Moment hierarchy for the transverse-field Ising ferromagnet on the bilayer square lattice, J = (−1, −1), h = 2

Spins 1/2 with Pauli matrices X, Y, Z sit on the infinite bilayer square lattice. Its 2D cell has two sites (A1, A2), and A1(1,0) is A1 shifted by (1,0) cells. Each cell's five bonds form two symmetry classes:
class 1, J₁ = −1: A1–A1(1,0), A1–A1(0,1), A2–A2(1,0), A2–A2(0,1) (in a layer, making separate nets)
class 2, J₂ = −1: A1–A2 (rungs, making dimers)
H = Σ J ZᵢZⱼ − h Σ Xᵢ counts each bond once, with h = 2. Bound the ground-state energy per site, e.

Bounds and proved ranges are rounded outwards (lower ends down, upper ends up). Gaps and percentages come from the printed numbers.

Let z₁, z₂ be the means of ⟨ZZ⟩ over each class and x that of ⟨X⟩ over the sites. Then e = −2z₁ − 0.5 z₂ − 2x. A site's X term anticommutes with its half of its bonds, of norm 2.5. Their squares add, so e ≥ −√(2² + 2.5²) ≥ −3.2016.

Any state bounds e from above. These repeat a unit along the given cell vectors, perhaps with commuting or disjoint gates on top, so that interval arithmetic can evaluate them on the infinite lattice.
optimized unit | repeated by | e ≤
two unentangled spins | (1,0) (0,1) | −2.9 + 10⁻⁶
two spins with 5 commuting gates exp(−iθSᶻSᶻ), one a bond, in local axes | (1,0) (0,1) | −2.9031
one 16-site cluster | (2,−2) (1,3) | −2.9028
one 16-site cluster joined by four 4-site gates | (2,2) (2,−2) | −2.9041

The matrix ⟨P†Q⟩ over any list of operators is positive semidefinite in every state. A ground state averaged over symmetries keeps its energy, so entries can be equated under translations and 16 point operations, and many vanish or coincide by spin symmetries and time reversal. Optimizing over the remaining entries, or moments, is a semidefinite program, whose dual certificate is verified in interval arithmetic. The list is centred on A1, with 1 included, and reach is the sum of an operator's sites' distances from the centre, in bonds. For example, with A1, A1(1,0), A2, A1(−1,0) as sites 0 to 3, the matrix's real part includes
P \ Q | Z₀ | Z₁ | Z₂ | Z₃ | iY₀
Z₀ | 1 | z₁ | z₂ | z₁ | x
Z₁ | z₁ | 1 | ⟨Z₁Z₂⟩ | ⟨Z₁Z₃⟩ | 0
Z₂ | z₂ | ⟨Z₁Z₂⟩ | 1 | ⟨Z₁Z₂⟩ | 0
Z₃ | z₁ | ⟨Z₁Z₃⟩ | ⟨Z₁Z₂⟩ | 1 | 0
iY₀ | x | 0 | 0 | 0 | 1

rung | operators added (how many) | moments | e ≥ | relative gap to −2.9041 | uncertified z₁, z₂, x | seconds
1 | X, Y, Z to reach 1 (18); H's own bond strings to reach 1 (5) | 20 | −2.9765 | 2.5% | 0.81, 0.81, 0.47 | <0.1
2 | X, Y, Z to reach 3 (114); H's own bond strings to reach 5 (65) | 195 | −2.9304 | 0.91% | 0.83, 0.83, 0.43 | 0.3
3 | other Pauli strings on bonds to reach 1 (40) | 370 | −2.9112 | 0.24% | 0.83, 0.83, 0.42 | 0.5
4 | products of spins two steps apart to reach 2 (198) | 1224 | −2.9071 | 0.10% | 0.83, 0.83, 0.41 | 3
5 | X, Y, Z to reach 4 (198); other Pauli strings on bonds to reach 3 (200); three-spin products to reach 2 (270) | 4680 | −2.9049 | 0.028% | 0.83, 0.83, 0.41 | 54
Three-spin products live on connected triples.

Starting from rung 4's −2.9071, each group of operators is either dropped or extended by one shell, and the extensions' gains were used to choose rung 5:
operators | e ≥ if dropped | next reach (how many) | moments | e ≥ if extended
X, Y, Z | −2.9084 | 4 (198) | 1575 | −2.9064
H's own bond strings | −2.9073 | 7 (125) | 1546 | −2.9070
other Pauli strings on bonds | −2.9080 | 3 (200) | 2064 | −2.9058
products of spins two steps apart | −2.9112 | not run | – | –
three-spin products | absent | 2 (270) | 2307 | −2.9054
Dropping products of spins two steps apart costs most, 0.0041 or 137% of that rung's gap. Of the extensions that were run, that of three-spin products gains most, 0.0017 or 57% of that rung's gap. Adding other Pauli strings on bonds gained 0.0192 at first, but only 0.0009 of that is lost by dropping them now.

Rung 5 raises the −3.2016 found by hand to −2.9049, with a separate certificate that isn't printed. So −2.9049 ≤ e ≤ −2.9041. Quantum Monte Carlo on 968 sites at temperature 1/10 gives an uncertified −2.9045 ± 0.0004. Minimizing and maximizing a mean under rung 4 and e ≤ −2.9041 bounds it too.
symmetry-averaged mean | rung 5, uncertified | best trial state | proved range
z₁ | 0.834 | 0.835 | 0.802 to 0.860
z₂ | 0.834 | 0.835 | 0.801 to 0.860
x | 0.410 | 0.408 | 0.377 to 0.450
ZZ on A1–A1(1,1) (2 steps) | 0.830 | not run | 0.796 to 0.857
ZZ on A1–A2(1,0) (2 steps) | 0.830 | not run | 0.796 to 0.857
ZZ on A1–A2(1,1) (3 steps) | 0.830 | not run | 0.795 to 0.858
ZZ on A1–A1(2,1) (3 steps) | 0.830 | not run | not run
ZZ on A1–A2(2,1) (4 steps) | 0.830 | not run | not run

At other values of h, rung 4 and a state with commuting gates, its repeating unit and angles chosen afresh for each row, give these bounds, beside the rung's uncertified means:
h | e ≥ | e ≤ | relative gap | z₁ | z₂ | x | ZZ on A1–A1(1,1)
0.5 | −2.5251 | −2.5250 | 0.0040% | 0.99 | 0.99 | 0.10 | 0.99
1 | −2.6005 | −2.6002 | 0.012% | 0.96 | 0.96 | 0.20 | 0.96
1.5 | −2.7273 | −2.7262 | 0.040% | 0.91 | 0.91 | 0.31 | 0.91
2.5 | −3.1417 | −3.1348 | 0.22% | 0.73 | 0.73 | 0.53 | 0.72
3 | −3.4338 | −3.4204 | 0.39% | 0.60 | 0.60 | 0.64 | 0.58
4 | −4.1983 | −4.1669 | 0.75% | 0.27 | 0.27 | 0.88 | 0.21